Free energy of the Blume–Capel model on a two-dimensional net with coordination 4 and 6

The infinite net has sites A, B, C and D in each cell (x,y). The bonds are A–B, A–C, A–C(1,0), A–C(0,−1), A–D, A–D(0,−1), B–C, B–D, B–D(−1,−1), C–D, C–D(−1,0) and their translates, where a bare letter means cell 0. Each site has a spin σ = +1, 0 or −1. The Boltzmann weight has a factor (2/3)^(σᵢσⱼ) for each bond and (1/6)^(σᵢ²) for each site. Z sums these weights on a box of N sites with free boundaries. Bound p = lim (ln Z)/N, which is −βf per site.

Bounds are rounded outwards (lower ones down, upper ones up). Gaps and percentages come from the printed numbers.

Give the states +, 0, − independent probabilities (1/8, 3/4, 1/8) on every site. By Gibbs–Bogoliubov, p is at least any state's entropy plus its mean log weight, here 0.7356 + (1/4) ln(1/6), so p ≥ 0.2876.

Order the sites by y, then x, then letter, and write the weight as a product of one factor W per site, which depends on that site and on a few earlier ones, its shield. Summing over the last site turns its W into a number R(shield), and so on backwards, so each site multiplies Z by between min R and max R. Moving a positive factor from some sites in one W to their translates in another leaves p unchanged, and can make R more even. Each site is numbered 0, and its shield 1, 2, … is the first k of its list, but always includes those before the semicolon, with which it interacts.
A: D(0,−1), C(0,−1); D(−1,0), A(−1,0), D(−1,−1), D(1,−1), C(1,−1)
B: A, D(−1,−1); D(−1,0), A(−1,0), D(1,−1), C(1,−1), D(0,−1)
C: B, A, D(−1,0), A(−1,0); C(−1,0), D(1,−1), C(1,−1)
D: C, B, A; D(−1,0), D(1,−1), C(1,−1), D(0,−1)
Shield states are listed up to reversing all spins.

With nothing moved, only the sites that interact with site 0 matter.
A: W = (2/3)^(σ₀σ₁ + σ₀σ₂) · (1/6)^(σ₀²), so R(++) = 2/27 + 1 + 3/8 = 313/216, R(+0) = R(0+) = 1/9 + 1 + 1/4 = 49/36, R(+−) = R(00) = 2×1/6 + 1 = 4/3.
B: W = (2/3)^(σ₀σ₁ + σ₀σ₂) · (1/6)^(σ₀²), so R(++) = 2/27 + 1 + 3/8 = 313/216, R(+0) = R(0+) = 1/9 + 1 + 1/4 = 49/36, R(+−) = R(00) = 2×1/6 + 1 = 4/3.
C: W = (2/3)^(σ₀σ₁ + σ₀σ₂ + σ₀σ₃ + σ₀σ₄) · (1/6)^(σ₀²). The 41 sums run from R(++−−) = 2×0.1667 + 1 ≈ 1.333 to R(++++) = 0.033 + 1 + 0.844 = 1.877.
D: W = (2/3)^(σ₀σ₁ + σ₀σ₂ + σ₀σ₃) · (1/6)^(σ₀²), so R(+++) = 0.049 + 1 + 0.563 = 1.612, R(++0) = R(+0+) = R(0++) = 0.074 + 1 + 0.375 = 1.449, R(+0−) = R(+−0) = R(0+−) = R(000) = 2×0.1667 + 1 ≈ 1.333, and otherwise R = 1.361.
Hence, rounding outwards, 4/3 × 4/3 × 1.333 × 1.333 ≤ e^(4p) ≤ 313/216 × 313/216 × 1.877 × 1.612, and 0.287 ≤ p ≤ 0.463.

At k = 2, move factors from 1,2 of A to 0,1 of D; 1,2 of C to 0,1 of B; 2,3 of D to 0,1 of B; 1,2 of D to 0,1 of C and 1,3 of D to 0,2 of C.
A: W = (2/3)^(σ₀σ₁ + σ₀σ₂) · (1/6)^(σ₀²) · (19/20)^(σ₁σ₂), so R(++) = 0.0704 + 0.9500 + 0.3563 ≈ 1.377, R(+0) = R(0+) = 0.111 + 1 + 0.250 = 1.361, R(+−) = 2×0.17544 + 1.05263 ≈ 1.404, R(00) = 2×0.1667 + 1 ≈ 1.333.
B: W = (2/3)^(σ₀σ₁ + σ₀σ₂) · (1/6)^(σ₀²) · (9/8)^(σ₀σ₁) · (20/19)^(σ₀σ₁), so R(++) = 0.0877 + 1 + 0.3167 ≈ 1.404, R(+0) = 0.132 + 1 + 0.211 = 1.343, R(+−) = 0.197 + 1 + 0.141 = 1.338, R(0+) = 0.111 + 1 + 0.250 = 1.361, R(00) = 2×0.1667 + 1 ≈ 1.333.
C: W = (2/3)^(σ₀σ₁ + σ₀σ₂ + σ₀σ₃ + σ₀σ₄) · (1/6)^(σ₀²) · (8/9)^(σ₁σ₂) · (22/21)^(σ₀σ₁ + σ₀σ₂). The 41 sums run from R(++−−) = 0.16259 + 0.88889 + 0.13499 ≈ 1.186 to R(+−++) = 0.083 + 1.125 + 0.422 = 1.630.
D: W = (2/3)^(σ₀σ₁ + σ₀σ₂ + σ₀σ₃) · (1/6)^(σ₀²) · (20/19)^(σ₀σ₁ − σ₂σ₃) · (21/22)^(σ₁σ₂ + σ₁σ₃), so R(+++) = 1.373, R(++0) = R(+0+) = 1.369, R(++−) = R(+−+) = 1.426, R(+00) = 1.354, R(+0−) = R(+−0) = 1.397, R(+−−) = 0.274 + 1.043 + 0.110 = 1.427, R(0++) = 1.377, R(0+0) = R(00+) = 1.361, R(0+−) = 1.404, R(000) = 2×0.1667 + 1 ≈ 1.333.
Hence, rounding outwards, 1.333 × 1.333 × 1.186 × 1.333 ≤ e^(4p) ≤ 1.404 × 1.405 × 1.631 × 1.428, and 0.258 ≤ p ≤ 0.382.

At k = 4, move factors from 1,2 of A to 0,1 of D; 2,3 of C to 0,3 of A; 2,4 of C to 0,4 of A; 1,2 of C to 0,1 of B; 1,4 of C to 0,4 of B; 3,4 of C to 0,3 of D; 2,3 of D to 0,1 of B and 1,2 of D to 0,1 of C.
A: W = (2/3)^(σ₀σ₁ + σ₀σ₂) · (1/6)^(σ₀²) · (19/20)^(σ₁σ₂) · (29/28)^(σ₀σ₃) · (22/21)^(σ₀σ₄). The 41 sums run from R(0000) = 2×0.1667 + 1 ≈ 1.333 to R(+−++) = 0.190 + 1.053 + 0.162 = 1.405.
B: W = (2/3)^(σ₀σ₁ + σ₀σ₂) · (1/6)^(σ₀²) · (20/19)^(σ₀σ₁) · (34/33)^(σ₀σ₄) · (35/34)^(σ₀σ₁). The 41 sums run from R(00+0) = 2×0.1667 + 1 ≈ 1.333 to R(+++−) = 0.07791 + 1 + 0.35656 ≈ 1.434.
C: W = (2/3)^(σ₀σ₁ + σ₀σ₂ + σ₀σ₃ + σ₀σ₄) · (1/6)^(σ₀²) · (28/29)^(σ₂σ₃) · (21/22)^(σ₂σ₄) · (19/20)^(σ₁σ₂) · (33/34)^(σ₁σ₄) · (17/18)^(σ₃σ₄) · (21/20)^(σ₀σ₁). The 41 sums run from R(+0−−) = 0.255 + 0.973 + 0.103 = 1.331 to R(+−+−) = 0.199 + 1.135 + 0.180 = 1.514.
D: W = (2/3)^(σ₀σ₁ + σ₀σ₂ + σ₀σ₃) · (1/6)^(σ₀²) · (20/19)^(σ₀σ₁) · (18/17)^(σ₀σ₃) · (34/35)^(σ₂σ₃) · (20/21)^(σ₁σ₂). The 41 sums run from R(000+) = 2×0.1667 + 1 ≈ 1.333 to R(+−++) = 0.134 + 1.081 + 0.242 = 1.457.
Hence, rounding outwards, 1.333 × 1.333 × 1.331 × 1.333 ≤ e^(4p) ≤ 1.405 × 1.435 × 1.515 × 1.458, and 0.287 ≤ p ≤ 0.374.

Next, arbitrary moved factors are optimized for each side separately, the lower one by a local search. The upper bound is then the Markov entropy decomposition, which replaces the entropy per site by that of a site given its shield. Gaps are relative to Δ = p + 0.0959, the gain over uniformly random states, which is 0.397 at the midpoint of the best bounds.
k | shield states | p ≥ | p ≤ | gap/Δ | time
2 | 65 | 0.294 | 0.309 | 3.8% | 0.2 s
3 | 83 | 0.295 | 0.307 | 3.0% | 0.2 s
4 | 164 | 0.2987 | 0.3041 | 1.4% | 0.3 s
5 | 488 | 0.3008 | 0.3020 | 0.30% | 0.5 s
6 | 1,460 | 0.30090 | 0.30185 | 0.24% | 3 s
7 | 4,376 | 0.30134 | 0.30146 | 0.030% | 56 s

The Bethe approximation, 0.3031, lies 0.41% of Δ above the best upper bound. At k = 5, the upper bound is 0.463 with nothing moved, 0.3400 with one-site factors and 0.3020 with pairs, as with all factors.

The local distribution that attains the k = 7 upper bound has, uncertified, ⟨σᵢσⱼ⟩ = −0.025 and ⟨σᵢ²⟩ = 0.270, against 0 and 0.250 in the product state. With the weight (1/6)^(σᵢ²) changed to w^(σᵢ²), the bounds on p are these.
w | product state ≥ | k = 5 ≥ | k = 5 ≤
1/20 | 0.095 | 0.097156 | 0.097211
1/10 | 0.182 | 0.18836 | 0.18870
1/8 | 0.223 | 0.23174 | 0.23230
1/6 | 0.287 | 0.3008 | 0.3020
1/5 | 0.336 | 0.3534 | 0.3550
1/4 | 0.405 | 0.4280 | 0.4305
2/5 | 0.587 | 0.6258 | 0.6310